Is there a bond in the 4fπ state of an electron and the charges 1.2 and 1?

An electron in ℝ³ has H = −½Δ − 1.2/r_A − 1/r_B in atomic units, with A and B fixed R apart. In ξ = (r_A+r_B)/R and η = (r_B−r_A)/R, the level that becomes 4f in the united atom, 4fπ, has axial angular momentum m = 1, no node in ξ and 2 nodes in η. With its energy E(R), does W = E + 1.2/R have a well, or dip under its limit at infinite R?

Bounds are rounded outwards (lower ones down, upper ones up), with the well's depth rounded down and distances after "good to" up. The percentage comes from the printed numbers.

2pπ, 3dπ and 4fπ never cross, so at large R they end at −9/50 (n = 2 on A), −1/8 (n = 2 on B) and −2/25 (n = 3 on A), 4fπ with parabolic numbers n₁ = 0, n₂ = 1. There W ≈ −2/25 + 1/(5R) − 15/(4R²) + 25/(4R³) (uncertified), which repels at long range through the charges 1 and 0.2 of the fragments.

With E = −2p²/R², 2r_Ar_B(H−E) is the sum of X = −∂(ξ²−1)∂ + 1/(ξ²−1) + p²(ξ²−1) − 2.2Rξ on ξ > 1 and Y = −∂(1−η²)∂ + 1/(1−η²) + p²(1−η²) − 0.2Rη on |η| < 1. X's lowest eigenvalue α and Y's third β grow with p and cancel at the level, so 4fπ lies above a trial energy exactly when α + β > 0 there. On Laguerre and Legendre series, X and Y are diagonal plus a sum of squares. Dropping the squares beyond a cut gives exact floors under α and β, and zeroing the coefficients beyond it gives ceilings.
An uncertified scan of the curve suggests three distances, and their energies the trial value W = −0.08, where p² = 0.6R + 0.04R²:
R = 15, p² ≈ 18.000: α ≥ −22.51 and β ≥ 22.61, so α + β ≥ 0.1.
R = 20, p² ≈ 28.000: α ≤ −29.8 and β ≤ 29.5, so α + β ≤ −0.3.
R = 25, p² ≈ 40.000: α ≥ −37.09 and β ≥ 37.29, so α + β ≥ 0.2.
So W is under −0.08 at 20 but above it at 15 and 25, and has a minimum between. Shorter cuts at N Laguerre and L Legendre terms show how many that takes:
N | L | W(15) ≥ | W(20) ≤ | W(25) ≥ | well? | time
2 | 4 | −0.1027 | −0.0739 | −0.1905 | undecided | 10 ms
2 | 6 | −0.0835 | −0.0809 | −0.0961 | undecided | 10 ms
2 | 8 | −0.0799 | −0.0816 | −0.0809 | yes | 9 ms
3 | 10 | −0.0794 | −0.0816 | −0.0795 | yes | 9 ms

Closer triples narrow it. W(18) is at least 0.00031 under W(17) and 2.6×10⁻⁵ under W(19). W(18.4) is at least 5.5×10⁻⁶ under W(18.2) and 6.2×10⁻⁶ under W(18.6). W(18.4) is at least 8.0×10⁻⁹ under W(18.38) and 1.0×10⁻⁷ under W(18.42). So a minimum lies within 0.02 of 18.4, where W ≤ −0.08198.

Here are more enclosures along 4fπ. The kinetic energy T, and W's slope, which the virial theorem gives as −(W+T)/R from unrounded values, are uncertified.
R | E | W + 2/25 | T | slope
11 | [−0.1698, −0.1697] | [0.0192, 0.0194] | 0.154 | −0.0085
15 | [−0.15933, −0.15932] | [0.00067, 0.00068] | 0.108 | −0.0019
18 | [−0.14864, −0.14863] | [−0.00198, −0.00196] | 0.0842 | −0.00012
23 | [−0.13250, −0.13249] | [−0.00033, −0.00031] | 0.0690 | 0.00049
29 | [−0.11954, −0.11953] | [0.00183, 0.00185] | 0.0722 | 0.00020
40.8 | [−0.10682, −0.10681] | [0.00259, 0.00261] | 0.0774 | 1×10⁻⁷
46 | [−0.10353, −0.10352] | [0.00255, 0.00257] | 0.0781 | −1.4×10⁻⁵

To cover the gaps between these points, note that the product RE falls as R grows, with slope −T. So a floor under E at R keeps W ≥ −0.0835 inwards as far as (RE + 1.2)/(−0.0835):
E(40.8) ≥ −0.1069 gives RW ≥ −3.16152, good to 37.9.
E(37.9) ≥ −0.1091 gives RW ≥ −2.93489, good to 35.2.
E(35.2) ≥ −0.1116 gives RW ≥ −2.72832, good to 32.7.
E(32.7) ≥ −0.1144 gives RW ≥ −2.54088, good to 30.5.
E(30.5) ≥ −0.1173 gives RW ≥ −2.37765, good to 28.5.
E(28.5) ≥ −0.1204 gives RW ≥ −2.2314, good to 26.8.
E(26.8) ≥ −0.1236 gives RW ≥ −2.11248, good to 25.3.
E(25.3) ≥ −0.1268 gives RW ≥ −2.00804, good to 24.1.
E(24.1) ≥ −0.1296 gives RW ≥ −1.92336, good to 23.1.
E(23.1) ≥ −0.1323 gives RW ≥ −1.85613, good to 22.23.
In all, 33 steps reach 0, the shortest 0.31 long at R = 18.5. W ≥ −0.0823 takes 72 steps (0.7 s). W ≥ −0.08204 takes 173 steps (1.6 s).

So the least W for R ≤ 40.8 is in [−0.08204, −0.08198], a gap of 3.0% of the depth 0.00198 that comes next. 4fπ is bound by at least 0.00198 hartree (0.053 eV) against −2/25, behind a barrier that rises at least 0.0026 above that limit, as W(40.8) ≥ −0.0774. Multiplying both charges by t, at R/t, multiplies E by t² and the repulsion by t³, so it stays bound for t < 1 + 0.00198×18.4/1.2, which is at least 1.030.